30 strictly correlated electrons in a power-law dot with a power-law core

In the continuous plane, 30 electrons have a density ρ that is the sum of a part ∝ (1 + r²/4)⁻⁴, holding 6, and a part ∝ (1 + r²/100)⁻⁴, holding 24. Pairs at distance d repel with w = 1/d − 1/√(d² + 16). V is the least mean repulsion of any plan, a joint distribution of the 30 positions with density ρ.

Bounds on V are rounded outwards (lower ones down, upper ones up), and percentages come from the printed numbers unless stated otherwise.

A first bound uses only ∫r²ρ = 6·2 + 24·50 = 1212. As Σ_{i<j} d² = 30Σ|r_i|² − |Σr_i|², the mean d² of the 435 pairs is at most (2/29)·1212 ≈ 83.6, and since w is falling and convex in d², V is at least 435 times w at that d²: V ≥ 3.9.

Upper bounds. The mean number N(r) within r is 1, 2, … at r = 0.457, 0.678, 0.876, 1.07, 1.28, 1.51, 1.75, 2.02, 2.31, 2.61, 2.91, 3.21, 3.52, 3.82, 4.13, 4.45, 4.77, 5.10, 5.45, 5.82, 6.22, 6.65, 7.13, 7.67, 8.29, 9.04, 10.0, 11.4, 13.7. Cut ρ into 3000 thin annuli of equal weight, deal them into 100 equally likely configurations, optimize each one's angles and rotate it at random. Placing electrons at N(r) = t, 1 + t, 2 + t, … for 0 < t < 1 gives V ≤ 31.203, the zigzag t, 2 − t, 2 + t, 4 − t, 4 + t, … gives 31.112, and annealing the deal gives 31.024 (35 s).

Lower bounds. Suppose w ≥ g = u(r) + u(r′) + Σ_{l≤L} K_l(r, r′) cos lθ at all radii and mutual angles θ, where each kernel K_l is positive semidefinite. Summed over all pairs and self-pairs, its term is a sum of squared multipole moments, which average at least those of ρ (zero for l > 0). So V ≥ 29∫ρu + ½∬ρρK₀ − ½Σ∫ρK_l(r, r). A semidefinite program finds g in 22 radial splines, and interval arithmetic checks it everywhere, lowering it slightly where needed. Gaps to the best plan are relative to its repulsion:
L | unknowns | V ≥ | gap | time | g at r = r′ = 4.1
0 | 253 | 16.202 | 48% | 4 s | 0.0123
1 | 506 | 24.494 | 21% | 8 s | 0.0302 + 0.0316 cos θ
2 | 759 | 28.134 | 9.3% | 10 s | 0.0490 + 0.0625 cos θ + 0.0259 cos 2θ
3 | 1012 | 29.768 | 4.0% | 13 s | 0.0651 + 0.0884 cos θ + 0.0463 cos 2θ + 0.0180 cos 3θ
4 | 1265 | 30.479 | 1.8% | 15 s | 0.0779 + 0.1091 cos θ + 0.0637 cos 2θ + 0.0314 cos 3θ + 0.0113 cos 4θ
6 | 1771 | 30.907 | 0.38% | 31 s | 0.0930 + 0.1338 cos θ + 0.0842 cos 2θ + 0.0482 cos 3θ + 0.0247 cos 4θ + 0.0105 cos 5θ + 0.0031 cos 6θ
8 | 2277 | 30.959 | 0.21% | 43 s | 0.0974 + 0.1415 cos θ + 0.0907 cos 2θ + 0.0537 cos 3θ + 0.0293 cos 4θ + 0.0143 cos 5θ + 0.0060 cos 6θ + 0.0019 cos 7θ + 0.0003 cos 8θ
12 | 3289 | 30.964 | 0.19% | 85 s | 0.0975 + 0.1416 cos θ + 0.0908 cos 2θ + 0.0538 cos 3θ + 0.0294 cos 4θ + 0.0144 cos 5θ + 0.0060 cos 6θ + 0.0019 cos 7θ + 0.0004 cos 8θ + 0.0001 cos 9θ + 0.0001 cos 10θ + 0.0001 cos 11θ + 0.0001 cos 12θ

So 30.964 ≤ V ≤ 31.024. What follows is uncertified. In the best plan, multipole fluctuations account for 3% of the unrounded gap (l = 1), 3% (l = 2) and 3% (l = 3). The rest is any other l, w − g on the plan's pairs, and discretization.

The bound's derivative approximates the Kantorovich potential v = δV/δρ; a trap −v would balance the repulsion. The last three columns are averages over the best plan, for an electron at r and for the count within r:
r | N(r) | ρ | v − v(20) | outward force | distance to nearest neighbour | count's variance
0.2 | 0.21 | 1.6 | 7.00 | 0.85 | 0.88 | 0.2
0.35 | 0.61 | 1.5 | 6.82 | 1.5 | 0.88 | 0.2
1 | 3.63 | 0.81 | 5.47 | 2.3 | 0.98 | 0.3
1.8 | 7.18 | 0.34 | 3.87 | 1.6 | 1.3 | 0.8
2.7 | 10.30 | 0.20 | 2.71 | 1.0 | 1.7 | 0.9
3.6 | 13.27 | 0.15 | 1.97 | 0.66 | 2.3 | 0.3
4.6 | 16.48 | 0.11 | 1.41 | 0.47 | 2.6 | 0.4
5.7 | 19.67 | 0.075 | 0.980 | 0.33 | 3.0 | 1.1
7.1 | 22.94 | 0.045 | 0.614 | 0.21 | 3.6 | 0.8
9.2 | 26.19 | 0.020 | 0.306 | 0.10 | 4.6 | 0.3
16 | 29.47 | 0.0014 | 0.0318 | 0.013 | 9.9 | 0.2
20 | 29.81 | 0.00037 | 0 | 0.0049 | 13 | 0.2

How closely the rounded series for g follow w at r = r′ = 4.1 (rounded and not yet lowered, they can slightly exceed it):
θ | w | L = 1 | L = 2 | L = 4 | L = 12
15° | 0.6928 | 0.0607 | 0.1318 | 0.2663 | 0.3683
30° | 0.2503 | 0.0576 | 0.1161 | 0.1986 | 0.2307
45° | 0.1220 | 0.0525 | 0.0932 | 0.1215 | 0.1216
60° | 0.0693 | 0.0460 | 0.0673 | 0.0636 | 0.0684
75° | 0.0440 | 0.0384 | 0.0427 | 0.0344 | 0.0441
90° | 0.0305 | 0.0302 | 0.0231 | 0.0255 | 0.0305
105° | 0.0228 | 0.0220 | 0.0104 | 0.0224 | 0.0226
120° | 0.0181 | 0.0144 | 0.0048 | 0.0173 | 0.0182
150° | 0.0136 | 0.0028 | 0.0078 | 0.0096 | 0.0136
180° | 0.0123 | −0.0014 | 0.0124 | 0.0124 | 0.0124

Each program's dual is a relaxed pair distribution. In any plan 30 + 2⟨Σ_{i<j} cos lθ⟩ is a mean square, but these distributions need to keep it nonnegative only for l ≤ L:
l | L = 1 | L = 2 | L = 4 | L = 12 | plan
1 | 0.3 | 0.3 | 0.6 | 0.1 | 0.4
2 | −818 | 0.7 | 0.8 | 1.9 | 1.3
3 | 112 | −775 | 3 | 0.5 | 0.9
4 | 844 | 148 | 0.9 | 7 | 11
5 | −101 | 66 | −565 | 2.1 | 4
6 | −731 | 756 | 194 | 28 | 20